Exactly solvable pieces for the mixed-spin (1, 1/2) Heisenberg model on a modulated square lattice, J = (−1, 1/3, 1, 1/2)

Spins 1 (A sites) and 1/2 (B and C sites) sit on an infinite square lattice with a periodic pattern of couplings. Its 2D cell has four sites (A, B1, B2, C), and B1(−1,0) is B1 shifted by (−1,0) cells. Each cell's eight bonds form four symmetry classes:
class 1, J₁ = −1: A–B1, A–B2 (making three-site paths)
class 2, J₂ = 1/3: A–B1(−1,0), A–B2(1,0) (making three-site paths)
class 3, J₃ = 1: B1–C, B2–C(0,−1) (making three-site paths)
class 4, J₄ = 1/2: B1–C(1,0), B2–C(−1,−1) (making three-site paths)
H = Σ J Sᵢ·Sⱼ counts each bond once, with ħ = 1. Bound the ground-state energy per site, e.

Decimal bounds are rounded outwards (lower ones down, upper ones up). Gaps and percentages come from the printed numbers.

Let cₖ be the mean of ⟨S·S⟩ over class k. The classes have 1/2, 1/2, 1/2 and 1/2 bonds per site, so e = −(1/2)c₁ + (1/6)c₂ + (1/2)c₃ + (1/4)c₄. An operator inequality on a small piece, averaged over its symmetry copies, constrains c₁, c₂, c₃ and c₄ in any state. Minimizing e under such constraints gives a lower bound. A piece's sites are numbered as listed, and a sum of spins shares its letter with its quantum number.

Single bonds allow −1 ≤ c₁, c₂ ≤ 1/2 for spins 1/2 and 1 and −3/4 ≤ c₃, c₄ ≤ 1/4 for spins 1/2 and 1/2, so e ≥ −47/48, with the optimum c = (1/2, −1, −3/4, −3/4).

Stars.
(a) On the two-arm star {C, B1, B2(0,1)}, K = S₂+S₃ and T = S₁+K give S₁·K = (1/2)T(T+1) − (1/2)K(K+1) − 3/8, with minimum −1 at (K, T) = (1, 1/2) (next 0 at (0, 1/2), then 1/2 at (1, 3/2)). Its two bonds of class 3 give 2c₃ ≥ −1, which the last optimum's −3/2 violates.
(b) On the three-arm star {B1, C, C(1,0), A(1,0)}, K = S₂+S₃+S₄ and T = S₁+K give S₁·K = (1/2)T(T+1) − (1/2)K(K+1) − 3/8, with minimum −3/2 at (K, T) = (2, 3/2) (next −1 at (1, 1/2), then 0 at (0, 1/2)). Its bonds 1–4 (class 2), 1–2 (class 3) and 1–3 (class 4) give c₂ + c₃ + c₄ ≥ −3/2, which the last optimum's −5/2 violates.
(c) On the three-arm star {C, B1, B1(−1,0), B2(0,1)}, K = S₂+S₃+S₄ and T = S₁+K give S₁·K = (1/2)T(T+1) − (1/2)K(K+1) − 3/8, with minimum −5/4 at (K, T) = (3/2, 1) (next −3/4 at (1/2, 0), then 1/4 at (1/2, 1)). Its bonds 1–2, 1–4 (class 3) and 1–3 (class 4) give 2c₃ + c₄ ≥ −5/4, which the last optimum's −9/4 violates.
By c₁ ≤ 1/2, (a), (b) and (c), e = (1/2)(−c₁) + (1/12)(2c₃) + (1/6)(c₂ + c₃ + c₄) + (1/12)(2c₃ + c₄) ≥ −1/4 − 1/12 − 1/4 − 5/48 = −11/16, now at c = (1/2, −3/4, −1/2, −1/4).

Complete multipartite pieces.
(d) On the square {B1, B2(1,1), C, C(1,0)} (opposite corners first), K = S₁+S₂, L = S₃+S₄ and T = K+L give K·L = (1/2)T(T+1) − (1/2)L(L+1) − (1/2)K(K+1), with minimum −2 at (K, L, T) = (1, 1, 0) (next −1 at (1, 1, 1)). Its bonds 1–3, 2–4 (class 3) and 1–4, 2–3 (class 4) give 2c₃ + 2c₄ ≥ −2, which the last optimum's −3/2 satisfies.
They gain nothing, as c = (1/2, −3/4, −1/2, −1/4) still satisfies all 3 inequalities kept for these pieces. The others are c₁ + c₂ + c₃ + c₄ ≥ −5/2, from equal weights on the square {B1, B1(−1,0), C, A} (opposite corners first); and 2c₁ + 2c₂ ≥ −3, from equal weights on the square {B1, B2(1,0), A, A(1,0)} (opposite corners first).

Trial states give upper bounds.
Point the spins in a plane, with A at 0°, B1 at 15°, B2 at 345°, C at 225°, and turn them by 240° and 90° per cell along the two axes. Then c₁ = (1/2)cos 15°, c₂ = (1/2)cos 135°, c₃ = (1/4)cos 150° and c₄ = (1/4)cos 90°, so e ≤ −0.4086.
Put C down and A, B1 and B2 up, reversing with each step along the first axis. Then 0 of 2, 2 of 2, 2 of 2 and 0 of 2 bonds are antiparallel, so c = (1/2, −1/2, −1/4, 1/4) and e ≤ −19/48 < −0.3958.
On each antiparallel bond of class 3, with i up and j down, now apply exp(−2iθ SˣᵢSʸⱼ), and write s = sin θ, u = cos θ. These gates commute, and a partner of spin S shortens a site's mean spin by u^(2S). Summing 2S over a site's partners gives m = 0 (A), 1 (B1, B2) and 2 (C). With g = uᵐ⁻¹, a gated bond's ⟨S·S⟩ is multiplied by gᵢgⱼ + s(gᵢ + gⱼ), and any other's by u^(2S) for each partner that its ends don't share:
  c₁ = (1/2)u
  c₂ = −(1/2)u
  c₃ = −(1/4)u − (1/4)s − (1/4)su
  c₄ = (1/4)u³
At s = 0.52, c ≈ (0.4271, −0.4271, −0.4546, 0.1558) and e ≤ −0.4730.

Each row keeps the pieces above it, except in the last column. Gaps run from the exact fractions above to the −0.4730 of the gated state, relative to its magnitude.
pieces added | inequalities kept for these pieces (the strongest for each left side) | e ≥ | gap | e ≥ from these and single bonds
single bonds | 8 | −0.9792 | 107% | −0.9792
stars | 19 | −0.6875 | 45% | −0.6875
complete multipartite pieces | 3 | −0.6875 | 45% | −0.8542
The last column also rests on:
  for complete multipartite pieces, e = (1/2)(−c₁) + (1/6)c₂ + (1/4)c₃ + (1/8)(2c₃ + 2c₄) ≥ −1/4 − 1/6 − 3/16 − 1/4 = −41/48
Of the inequalities kept in all rows together, 16 aren't printed above, as no bound in the table needs them.

So −0.6875 ≤ e ≤ −0.4730. The gated state leaves slack 0.0729 in c₁ ≤ 1/2, 0.0908 in (a), 0.7741 in (b) and 0.4966 in (c). Multiplied by 1/2, 1/12, 1/6 and 1/12, that is 17%, 4%, 60% and 19% of the gap of 0.2145. With e ≤ −0.4730, single bonds and the lettered inequalities force c₁ ≥ 0.071; c₃ ≥ −0.500.

Varying J₃ alone also uses:
  c₂ + c₄ ≥ −5/4, from equal weights on the two-arm star {B1, C(1,0), A(1,0)}
  2c₄ ≥ −1, from equal weights on the two-arm star {C, B1(−1,0), B2(1,1)}
  2c₃ + 2c₄ ≥ −3/2, from equal weights on the four-arm star {C, B1, B1(−1,0), B2(0,1), B2(1,1)}
The bound is then a broken line:
J₃ | optimal c | e ≥
0 to 1/2 | (1/2, −3/4, −1/4, −1/2) | −1/2 − (1/8)J₃
1/2 to 2 | (1/2, −3/4, −1/2, −1/4) | −7/16 − (1/4)J₃